Casimir bounds for a Heisenberg magnet on a graph of ten sites and 14 bonds

Site i has spin sᵢ and spin vector Sᵢ (ħ = 1). Enclose the lowest eigenvalue E₀ of
  (a) H = 3S₁·S₂ + S₂·S₃ + S₂·S₄ + 3S₂·S₅ + 4S₃·S₆ + S₄·S₅ + 4S₄·S₇ + 4S₅·S₆ + S₅·S₇ + 3S₅·S₈ + 4S₆·S₉ + S₇·S₈ + S₈·S₉ + 3S₈·S₁₀, with all spins 1
  (b) H = S₁·S₂ + 2S₂·S₃ + 3S₂·S₄ + 3S₂·S₅ + 3S₃·S₆ + S₄·S₅ + 2S₄·S₇ + 3S₅·S₆ + S₅·S₇ + 3S₅·S₈ + 3S₆·S₉ + 3S₇·S₈ + 2S₈·S₉ + S₈·S₁₀, with all spins 1/2

Bounds are rounded outwards (lower ones down, upper ones up). Percentages come from the rounded numbers as printed.

(a) Giving each term its own lowest eigenvalue, E₀ ≥ −68. Larger blocks can do better, and the addition of angular momenta solves some of them.

If the spins of two groups of sites add up to p ≥ q, the scalar product of their spin vectors is at least −q(p + 1). Allowing stars (a site with some of its neighbours), write H as the sum of the left sides in
  2S₄·S₇ ≥ −2·1·2 = −4
  2S₂·(S₁ + S₅) ≥ −2·1·3 = −6
  S₂·(S₁ + S₃ + S₄ + S₅) ≥ −1·5 = −5
  S₄·(S₅ + S₇) ≥ −1·3 = −3
  4S₆·(S₃ + S₅ + S₉) ≥ −4·1·4 = −16
  S₇·(S₄ + S₅) ≥ −3
  2S₈·(S₅ + S₁₀) ≥ −6
  S₈·(S₅ + S₇ + S₉ + S₁₀) ≥ −5
The shared terms add up: 2 + 1 + 1 = 4 for S₄·S₇; 2 + 1 = 3 for S₁·S₂, S₂·S₅, S₅·S₈, S₈·S₁₀. So E₀ ≥ −48.

Over all pairs of a group with total spin S, Σ Sᵢ·Sⱼ = [S(S+1) − Σ sᵢ(sᵢ+1)]/2. Allowing fully connected groups, write H as the sum of the left sides in
  3S₄·S₇ ≥ −3·1·2 = −6
  2S₂·(S₁ + S₅) ≥ −6
  S₂·(S₁ + S₃ + S₄ + S₅) ≥ −5
  4S₆·(S₃ + S₅ + S₉) ≥ −16
  2S₈·(S₅ + S₁₀) ≥ −6
  S₈·(S₅ + S₇ + S₉ + S₁₀) ≥ −5
  S₄·S₅ + S₄·S₇ + S₅·S₇ ≥ (0 − 3·2)/2 = −3
Here 3 + 1 = 4 for S₄·S₇; 2 + 1 = 3 for S₁·S₂, S₂·S₅, S₅·S₈, S₈·S₁₀. So E₀ ≥ −47. Allowing bipartite blocks (two groups with every bond between them) gains nothing.

For an upper bound, take the state with
  S₃ + S₅ + S₉ (spin 3) and S₆ coupled to spin 2 up, with scalar product −4 and ⟨S₃ᶻ⟩ = ⟨S₅ᶻ⟩ = ⟨S₉ᶻ⟩ = 8/9, ⟨S₆ᶻ⟩ = −2/3
  the singlet S₄·S₇ = −2
  S₁ᶻ = S₁₀ᶻ = 1, S₂ᶻ = S₈ᶻ = −1
In a group of sites at its largest spin p, Sᵢ acts as sᵢ/p times the group's spin, and an inner bond gives sᵢsⱼ. The moments follow from a rule: if spins p and q are coupled to total spin S with Sᶻ = S, the first has the mean z component [S(S+1) + p(p+1) − q(q+1)]/(2S + 2). A bond between separate factors of the state gives ⟨Sᵢᶻ⟩⟨Sⱼᶻ⟩. This gives ⟨H⟩ = 3·(−1) + (−1)·(8/9) + 3·(−1)·(8/9) + 4·(−4/3) + 4·(−2) + 4·(−4/3) + 3·(8/9)·(−1) + 4·(−4/3) + (−1)·(8/9) + 3·(−1) = −334/9 ≤ −37.1111.

Hence −47 ≤ E₀ ≤ −37.1111, a gap of 27% of the trial energy's depth below the spectrum's mean (at 0).

(b) Term by term, E₀ ≥ −93/4.

Allowing stars, write H as the sum of the left sides in
  S₂·(S₃ + S₄ + S₅) ≥ −(1/2)·(5/2) = −5/4
  S₂·(S₁ + S₃ + S₄ + S₅) ≥ −(1/2)·3 = −3/2
  S₄·(S₂ + S₇) ≥ −(1/2)·2 = −1
  S₅·(S₂ + S₄ + S₆ + S₇ + S₈) ≥ −(1/2)·(7/2) = −7/4
  S₆·(S₃ + S₉) ≥ −1
  2S₆·(S₃ + S₅ + S₉) ≥ −2·(1/2)·(5/2) = −5/2
  S₇·(S₄ + S₈) ≥ −1
  S₈·(S₅ + S₇ + S₉) ≥ −5/4
  S₈·(S₅ + S₇ + S₉ + S₁₀) ≥ −3/2
Here 1 + 1 = 2 for S₂·S₃, S₄·S₇, S₈·S₉; 1 + 1 + 1 = 3 for S₂·S₄, S₂·S₅, S₅·S₈, S₇·S₈; 1 + 2 = 3 for S₅·S₆, S₃·S₆, S₆·S₉. So E₀ ≥ −51/4 = −12.75.

Allowing fully connected groups, write H as the sum of the left sides in
  S₂·(S₃ + S₄ + S₅) ≥ −5/4
  S₂·(S₁ + S₃ + S₄ + S₅) ≥ −3/2
  (2/3)S₄·(S₂ + S₇) ≥ −(2/3)·(1/2)·2 = −2/3
  (2/3)S₅·(S₂ + S₆ + S₈) ≥ −(2/3)·(1/2)·(5/2) = −5/6
  (2/3)S₆·(S₃ + S₉) ≥ −2/3
  (7/3)S₆·(S₃ + S₅ + S₉) ≥ −(7/3)·(1/2)·(5/2) = −35/12
  (2/3)S₇·(S₄ + S₈) ≥ −2/3
  S₈·(S₅ + S₇ + S₉) ≥ −5/4
  S₈·(S₅ + S₇ + S₉ + S₁₀) ≥ −3/2
  (1/3)[S₂·S₄ + S₂·S₅ + S₄·S₅] ≥ (1/3)(3/4 − 3·(3/4))/2 = −1/4
  (2/3)[S₄·S₅ + S₄·S₇ + S₅·S₇] ≥ (2/3)(3/4 − 3·(3/4))/2 = −1/2
  (1/3)[S₅·S₇ + S₅·S₈ + S₇·S₈] ≥ −1/4
Here 1 + 1 = 2 for S₂·S₃, S₈·S₉; 1 + 1 + 2/3 + 1/3 = 3 for S₂·S₄, S₂·S₅; 2/3 + 2/3 + 2/3 = 2 for S₄·S₇; 2/3 + 7/3 = 3 for S₅·S₆, S₃·S₆, S₆·S₉; 2/3 + 1 + 1 + 1/3 = 3 for S₅·S₈, S₇·S₈; 1/3 + 2/3 = 1 for S₄·S₅; 2/3 + 1/3 = 1 for S₅·S₇. So E₀ ≥ −49/4 = −12.25. Allowing bipartite blocks gains nothing.

For an upper bound, take 2a + 2b − c + d, where a = (1,10)(2,3)(4,7)(5,8)(6,9), b = (1,10)(2,5)(3,6)(4,7)(8,9), c = (1,10)(2,3)(4,9)(5,6)(7,8), d = (1,10)(2,4)(3,7)(5,6)(8,9) are products of singlets (↑↓ − ↓↑)/√2. Between two of them, Sᵢ·Sⱼ is −3/4 or 3/4 times the overlap if their bonds link i to j in an odd or even number of steps, and otherwise 0. So
  ⟨a|H|a⟩ = (3/4)(−2 − 2 − 3 − 3) = −15/2
  ⟨a|b⟩ = 1/4, ⟨a|H|b⟩ = (3/16)(−2 − 3 − 3 − 2 − 3 − 3 − 3 − 2) = −63/16
  ⟨a|c⟩ = −1/4, ⟨a|H|c⟩ = (−3/16)(−2 − 1 − 2 − 3 + 1 − 3 − 3 − 3 − 2) = 27/8
  ⟨a|d⟩ = 1/4, ⟨a|H|d⟩ = (3/16)(−2 − 3 − 2 − 3 − 3 − 3 − 2) = −27/8
  ⟨b|H|b⟩ = (3/4)(−3 − 3 − 2 − 2) = −15/2
  ⟨b|c⟩ = −1/4, ⟨b|H|c⟩ = (−3/16)(−2 − 3 − 3 − 2 − 3 − 3 − 2) = 27/8
  ⟨b|d⟩ = 1/4, ⟨b|H|d⟩ = (3/16)(−2 − 3 − 3 − 3 + 1 − 2 − 3 − 1 − 2) = −27/8
  ⟨c|H|c⟩ = (3/4)(−2 − 3 − 3) = −6
  ⟨c|d⟩ = −1/4, ⟨c|H|d⟩ = (−3/16)(−2 − 3 − 2 − 3 − 3 − 2) = 45/16
  ⟨d|H|d⟩ = (3/4)(−3 − 3 − 2) = −6
and ⟨H⟩ = [4·(−15/2) + 8·(−63/16) − 4·(27/8) + 4·(−27/8) + 4·(−15/2) − 4·(27/8) + 4·(−27/8) − 6 − 2·(45/16) − 6]/[4 + 8·(1/4) − 4·(−1/4) + 4·(1/4) + 4 − 4·(−1/4) + 4·(1/4) + 1 − 2·(−1/4) + 1] = −435/44 ≤ −9.8863.

Hence −12.25 ≤ E₀ ≤ −9.8863, a gap of 24% of the trial energy's depth below the spectrum's mean (at 0). Numerically (uncertified) E₀ ≈ −10.4905, so the lower bound has 74% of the slack.